A spin-6 Bose gas with collision energies 6, 0, 2, 2, 6, 3, 5: bounds for all particle numbers

N bosons of spin f = 6 share one spatial mode, so each has 13 states. With n_F the number of pairs of total spin F = 0, 2, 4, 6, 8, 10, 12,
H = 6 n₀ + 2 n₄ + 2 n₆ + 6 n₈ + 3 n₁₀ + 5 n₁₂.
Bound the ground-state energy E_N for every N, and the energy per pair e = lim 2E_N/N².

Bounds are rounded outwards (lower ones down, upper ones up), and the certificate's constant and x_F terms down. Gaps and percentages come from the printed numbers, and pair fractions are rounded to sum to 1.

The energy per pair is linear in the fractions x_F of pairs with each F, and any condensate bounds it from above. In one Zeeman state the x_F are squared Clebsch–Gordan coefficients, and the energies are about 5 for |6⟩, 4.043 for |5⟩, 4.835 for |4⟩, 4.000 for |3⟩, 3.760 for |2⟩, 3.363 for |1⟩ and 3.739 for |0⟩. The lowest has x = (0, 21/143, 280/2431, 420/3553, 360/2717, 16170/96577, 2376/7429). Among all superpositions of two Zeeman states, the following have the two lowest interior minima. The state √p |6⟩ + √(1 − p) |−5⟩ has at most 5 p² + (93/23) (1 − p)² + 3.3419 p(1 − p), which is at most 3.057 at p = 0.416. The state √p |4⟩ + √(1 − p) |−2⟩ has at most 4.8350 p² + 3.7602 (1 − p)² + 4.6057 p(1 − p), which is at most 3.228 at p = 0.365. Varying all 13 amplitudes gives e ≤ 3.057, with x ≈ (0, 0.117, 0.233, 0.116, 0.019, 0.164, 0.351).

For k = 1, …, 12, the rank-k multipole's square, N + 2 Σ R_k(F) n_F with the 6j symbol R_k(F) = 13{6 6 F; 6 6 k}, isn't negative. So G_k = Σ R_k(F) x_F ≥ −1/(N − 1), which tends to 0. Minimizing over the x_F under such conditions bounds e from below. Start from e ≥ 0 at x₂ = 1, and each time impose the violated one that gains most. Only the closest runners-up are named, and bounds come from the unrounded minima.
1. G₁ = (−42 x₀ − 39 x₂ − 32 x₄ − 21 x₆ − 6 x₈ + 13 x₁₀ + 36 x₁₂)/42 is −13/14 there. Imposing G₁ ≥ 0 gives e ≥ 2.250, at x₂ = 1/4 and x₁₀ = 3/4. In its place, G₈ (which was −0.48) would give 1.155, G₃ (which was −0.60) would give 1.135 and G₁₀ (which was −0.36) would give 0.933.
2. G₃ = (−308 x₀ − 184 x₂ + 19 x₄ + 140 x₆ + 58 x₈ − 132 x₁₀ + 121 x₁₂)/308 is −0.471 there. Imposing G₃ ≥ 0 gives e ≥ 2.681, at x₂ ≈ 0.403, x₆ ≈ 0.101 and x₁₂ ≈ 0.496. In its place, G₁₀ (which was −0.083) would give 2.375, G₈ (which was −0.027) would give 2.306 and G₂ (which was −0.070) would give 2.281.
3. G₈ = (49742 x₀ − 23902 x₂ + 17461 x₄ − 16485 x₆ + 18657 x₈ + 6193 x₁₀ + 121 x₁₂)/49742 is −0.226 there. Imposing G₈ ≥ 0 gives e ≥ 2.821, at x₄ ≈ 0.124, x₆ ≈ 0.302, x₁₀ ≈ 0.451 and x₁₂ ≈ 0.123. In its place, G₁₀ (which was −0.10) would give 2.688.
4. G₄ = (47124 x₀ + 17136 x₂ − 17297 x₄ − 12600 x₆ + 16542 x₈ − 1584 x₁₀ + 9801 x₁₂)/47124 is −0.116 there. Imposing G₄ ≥ 0 gives e ≥ 2.890, at x₂ ≈ 0.1355, x₄ ≈ 0.2041, x₆ ≈ 0.1125, x₁₀ ≈ 0.2411 and x₁₂ ≈ 0.3068. In its place, G₂ (which was −0.080) would give 2.836.
5. G₁₀ = (624036 x₀ − 222870 x₂ − 20976 x₄ + 254541 x₆ + 77694 x₈ + 4981 x₁₀ + 36 x₁₂)/624036 is −0.0074 there. Imposing G₁₀ ≥ 0 gives e ≥ 2.900, at x₀ ≈ 0.002, x₂ ≈ 0.131, x₄ ≈ 0.198, x₆ ≈ 0.121, x₁₀ ≈ 0.245 and x₁₂ ≈ 0.303.
All 12 now hold. As Σ x_F = 1,
6 x₀ + 2 x₄ + 2 x₆ + 6 x₈ + 3 x₁₀ + 5 x₁₂ ≥ 2.9 + 1.3482 G₁ + 1.3019 G₃ + 2.4036 G₈ + 2.0528 G₄ + 1.2936 G₁₀ + 1.2642 x₈,
so for every N, 2.9 N(N − 1) − 8.4001 N ≤ 2E_N ≤ 3.057 N(N − 1). This certificate is rounded.

Unrounded, the best condensate has, for k ≤ 8, G₁ ≈ 0.0043, G₂ ≈ 0.32, G₃ ≈ 0.068, G₄ ≈ 0.00015, G₅ ≈ 0.15, G₆ ≈ 0.037, G₇ ≈ 0.067, G₈ ≈ 0.015. With its energy rounded up to 3.057, the excess of 0.157 over 2.9 comes from the certificate's terms (multiplier times value in the unrounded state), led by 1.3019·0.0680 for G₃ (56%), 2.4036·0.0152 for G₈ (23%), 1.2642·0.0185 for x₈ (15%) and 1.3482·0.00425 for G₁ (4%).

Any q of the bosons have at least the q-particle ground energy, so that energy per pair also bounds e. It can be taken for the plain H, or after subtracting the best multiples of the G_k.
q | levels | e ≥, plain | e ≥, with G_k | gap | time
2 | 7 | 0.000 | 2.900 | 23% | 2 ms
3 | 25 | 1.850 | 2.900 | 23% | 0.2 s
4 | 86 | 1.850 | 2.900 | 23% | 0.8 s
6 | 676 | 2.452 | 2.904 | 23% | 5 s
Gaps are shares of 340/91 − 3.057, the gain over the mean pair energy. So 2.904 ≤ e ≤ 3.057, with the lower bound from the row q = 6, whose own certificate isn't printed. With the energy capped at that upper bound, the linear program proves that the optimal condensate has x₀ ≤ 0.042 and a spin per boson, √(42 G₁), of at most 2.04.

At finite N, the bounds on E_N are:
N | ≥ (same certificate) | ≥ (linear program at this N) | ≤ (diagonalization) | ≤ (condensate)
4 | 0.5 | 9.6 | 11.2 | 18.4
5 | 7.9 | 18.7 | 23.7 | 30.6
6 | 18.2 | 30.6 | 36.8 | 45.9
8 | 47.5 | 62.6 | 73.7 | 85.6
9 | 66.5 | 82.6 | 97.6 | 110.1